Two unequal rooms joined by two doors

The hard box 0 < x < 11, 0 < y < 6 has a thin hard wall at x = 8, open for 0 < y < 1 and 2 < y < 4. Bound the lowest levels of the continuum −∇².

Bounds, including those on the lowest level's shift, are rounded outwards (lower ones down, upper ones up). Gaps, percentages and the shift come from the printed numbers.

Without the wall, the first levels are 157π²/4356 = 0.3557 and 265π²/4356 = 0.6004. With the doors shut, the first is 25π²/576 = 0.428368. At energy E, the mode sin qy with q = mπ/6 has κ = √(q² − E), and with unit value at the wall and zero at both ends, its slope drops there by D = κ(coth 8κ + coth 3κ).

Weinstein's method lowers the levels by relaxing ψ = 0 on the wall to the single condition ∫gψ dy = 0. Take g = 4 on (1, 1.25), 4 on (1.25, 1.75), 11 on (1.75, 2), 12 on (4, 4.25) and 2 on (4.25, 6), so that G = ∫g sin qy dy = [4 cos(q) + 7 cos(7q/4) − 11 cos(2q) + 12 cos(4q) − 10 cos(17q/4) − 2 cos(6q)]/q. At E = 0.415:

m | κ | D | G | G²/D ≤
1 | 0.375292i | −2.499 | 8.237 | −27.15
2 | 0.8256 | 1.663 | 0.264 | 0.05
3 | 1.4326 | 2.866 | 5.917 | 12.22
4 | 1.993 | 3.986 | −0.908 | 0.21
5 | 2.5375 | 5.075 | −5.799 | 6.63
6 | 3.075 | 6.150 | −2.267 | 0.84
7 | 3.608 | 7.216 | 1.061 | 0.16
8 | 4.139 | 8.278 | −1.432 | 0.25
9 | 4.668 | 9.336 | 3.9246 | 1.65
10 | 5.196 | 10.39 | 0.458 | 0.03

The later terms add at most 4.40, for a total of at most −0.71. A negative total means that the constraint removes the one level below E, so λ₁ ≥ 0.415. From above, let ψ solve −∇²ψ = Eψ in each room. Across the doors it is piecewise linear, with 0 at the ends and 1 at 0.5, 5 at 2.5, 6 at 3 and 5 at 3.5. Its transform is F = [4 sin(q/2) − 2 sin(q) − 10 sin(2q) + 8 sin(5q/2) + 4 sin(3q) + 8 sin(7q/2) − 10 sin(4q)]/q². At E = 0.419:

m | κ | D | F | F²D ≤
1 | 0.380584i | −3.740 | 7.914 | −234.2
2 | 0.8232 | 1.658 | 0.244 | 0.1
3 | 1.431 | 2.863 | −5.871 | 98.7
4 | 1.992 | 3.984 | 0.395 | 0.7
5 | 2.5367 | 5.073 | 4.133 | 86.7
6 | 3.074 | 6.148 | 0.405 | 1.1
7 | 3.6076 | 7.215 | −0.917 | 6.1
8 | 4.1385 | 8.277 | 0.296 | 0.8
9 | 4.6677 | 9.335 | −0.112 | 0.2
10 | 5.196 | 10.39 | 0.136 | 0.2

The later terms add at most 20.6, for a total of at most −19. This has the sign of ∫|∇ψ|² − Eψ², so λ₁ ≤ 0.419. With several functions of each kind the sums become matrices, whose negative eigenvalues count the levels. The first row below starts afresh, with a constant g on each piece of wall and a single hat function in each door, and later rows subdivide these, most finely near the wall's tips.

functions g, ψ | λ₁ | λ₂ | λ₃ | λ₄ | λ₁'s gap/shift | time
2, 2 | 0.4109 to 0.4201 | 0.789 to 0.849 | 1.10 to 1.21 | 1.247 to 1.251 | 78% | 0.2 s
8, 7 | 0.4157 to 0.4174 | 0.821 to 0.832 | 1.150 to 1.170 | 1.248 to 1.250 | 14% | 0.2 s
15, 14 | 0.41632 to 0.41675 | 0.8253 to 0.8280 | 1.157 to 1.163 | 1.248 to 1.249 | 3.6% | 0.3 s
32, 31 | 0.416513 to 0.416550 | 0.8265 to 0.8268 | 1.159 to 1.160 | 1.248 to 1.249 | 0.31% | 0.5 s

The shift of λ₁ from the shut room is 0.01181 to 0.01186, and the table divides by the first. That is 16% of what removing the wall would give, with 50% of it open.